A four-state model of the dipole moment μ_z of FCBr, bounded by hand

FCBr lies in the yz plane, with z pointing from C to Br and F on the +y side. It has F–C = 1.28 Å, C–Br = 1.95 Å and ∠FCBr = 107°. Take the Coulomb Hamiltonian Ĥ of 18 electrons (32 more are frozen) in 11 orbitals: 13a′² 14a′² 15a′² 16a′² 5a″² 17a′² 18a′² 6a″² 19a′² of Hartree–Fock (RHF) in cc-pVDZ, and the lowest 2 of the 3 virtual combinations closest to the STO-3G space. A is the dipole moment μ_z, Σqz over all charges q, about the centre of nuclear charge (in D).

Keep only the RHF determinant Φ and the normalized parts 19a′² → 20a′² of ĤΦ, 19a′ → 20a′ of AΦ and 6a″ 19a′ → 7a″ 20a′ of ĤΦ. In that order, rounding defines a finite model. With rows separated by semicolons, the energy above Φ's, in 0.01 Eh, is
H = [0, 6, 0, 5; 6, 74, 3, 5; 0, 3, 37, 3; 5, 5, 3, 80],
and A = −0.15 + 0.1B, with
B = [0, 0, 42, 0; 0, 13, 42, 0; 42, 42, 7, 30; 0, 0, 30, 89].
Enclose ⟨B⟩ in the lowest eigenvector ψ of H, whose eigenvalue is E₀. Bounds are rounded outwards.

The bounds on s² and 2sΔ, and the second proof's energy U, are rounded up before they are used, and one s² is then shown with a digit less. Widths and the percentage come from the printed numbers.

Without its first row and column, H has Gershgorin discs that start at 74 − 3 − 5 = 66, 37 − 3 − 3 = 31 and 80 − 5 − 3 = 72. By interlacing, its second eigenvalue is at least β = 31. The discs of B give −107 ≤ B ≤ 121. A trial vector with mean energy U and variance σ² is within an angle of ψ whose sine s obeys s² ≤ σ²/(σ² + (β − U)²). If B has mean b and variance Δ² in it, splitting ψ along and across it gives b − 2sΔ − s²(b + 107) ≤ ⟨B⟩ ≤ b + 2sΔ + s²(121 − b).

Φ itself has U = b = 0, σ² = 6² + 5² = 61 and Δ² = 42² = 1764. So s² ≤ 61/(61 + 31²) ≈ 0.0597, 2sΔ ≤ 20.6, and ⟨B⟩ lies in [−27, 28].

First-order perturbation theory gives (1, −6/74, 0/37, −5/80), and 20 times that rounds to v = (20, −2, 0, −1). Then v·v = 405, Hv = (−17, −33, −9, 10) and Bv = (0, −26, 726, −89), so U = −284/405 ≈ −0.70123, σ² = 1559/405 − U² ≈ 3.3577, b = 141/405 ≈ 0.348 and Δ² = 535673/405 − b² ≈ 1323. So s² ≤ 3.3577/(3.3577 + 31.701²) ≈ 0.0034, 2sΔ ≤ 4.20, and ⟨B⟩ lies in [−4.3, 5.0].

Correcting each entry but the first by its residual over H_ii − U gives (20, −2 + 34.4/74.7, 9/37.7, −1 − 9.3/80.7), and 5 times that rounds to v = (100, −8, 1, −6). Then v·v = 10101, Hv = (−78, −19, −5, −17) and Bv = (42, −62, 3691, −504), so U = −7551/10101 ≈ −0.747550, σ² = 6759/10101 − U² ≈ 0.11031, b = 11411/10101 ≈ 1.130 and Δ² = 13883105/10101 − b² ≈ 1373. So s² ≤ 0.11031/(0.11031 + 31.748²) ≈ 0.000110, 2sΔ ≤ 0.778, and ⟨B⟩ lies in [0.3, 2.0].

A second proof needs no gap. If H + λB − L is positive, its mean in ψ gives λ⟨B⟩ ≥ L − E₀ ≥ L − U, with U = −0.7475 from the last v. Each L is just under the lowest eigenvalue of H + λB, found numerically, at the best of 12 round λ of each sign. For λ = 0.005 and L = −0.7441 that matrix is [0.7441, 6, 0.21, 5; 6, 74.8091, 3.21, 5; 0.21, 3.21, 37.7791, 3.15; 5, 5, 3.15, 81.1891]. Eliminating from the last row up, exactly but shown rounded, leaves [0.43618, 5.69208, 0.01601; 5.69208, 74.50118, 3.01601; 0.01601, 3.01601, 37.65689], then [0.43617, 5.69079; 5.69079, 74.25962], and finally 0.43617 − 5.69079²/74.25962 ≈ 6×10⁻⁵. All pivots are positive, so ⟨B⟩ ≥ (−0.7441 + 0.7475)/0.005 = 0.68.

For λ = −0.005 and L = −0.7556 that matrix is [0.7556, 6, −0.21, 5; 6, 74.6906, 2.79, 5; −0.21, 2.79, 37.7206, 2.85; 5, 5, 2.85, 80.3106]. Eliminating from the last row up, exactly but shown rounded, leaves [0.44431, 5.68871, −0.38744; 5.68871, 74.37931, 2.61256; −0.38744, 2.61256, 37.61946], then [0.44032, 5.71561; 5.71561, 74.19787], and finally 0.44032 − 5.71561²/74.19787 ≈ 3×10⁻⁵. All pivots are positive, so ⟨B⟩ ≤ (−0.7556 + 0.7475)/(−0.005) = 1.62.

The second proof's interval is 1.8 times narrower than the first proof's best. Together they put ⟨B⟩ in [0.68, 1.62], and this model's ⟨A⟩ in [−0.082, 0.012] D. Diagonalization (uncertified) gives E₀ = −0.7489, a second eigenvalue of 36.6 against β = 31, and ⟨B⟩ = 1.153, of whose size the width is 82%. With all ¹A′ states of these orbitals, ⟨A⟩ would be 0.16; the bounds cover neither the truncation nor the rounding.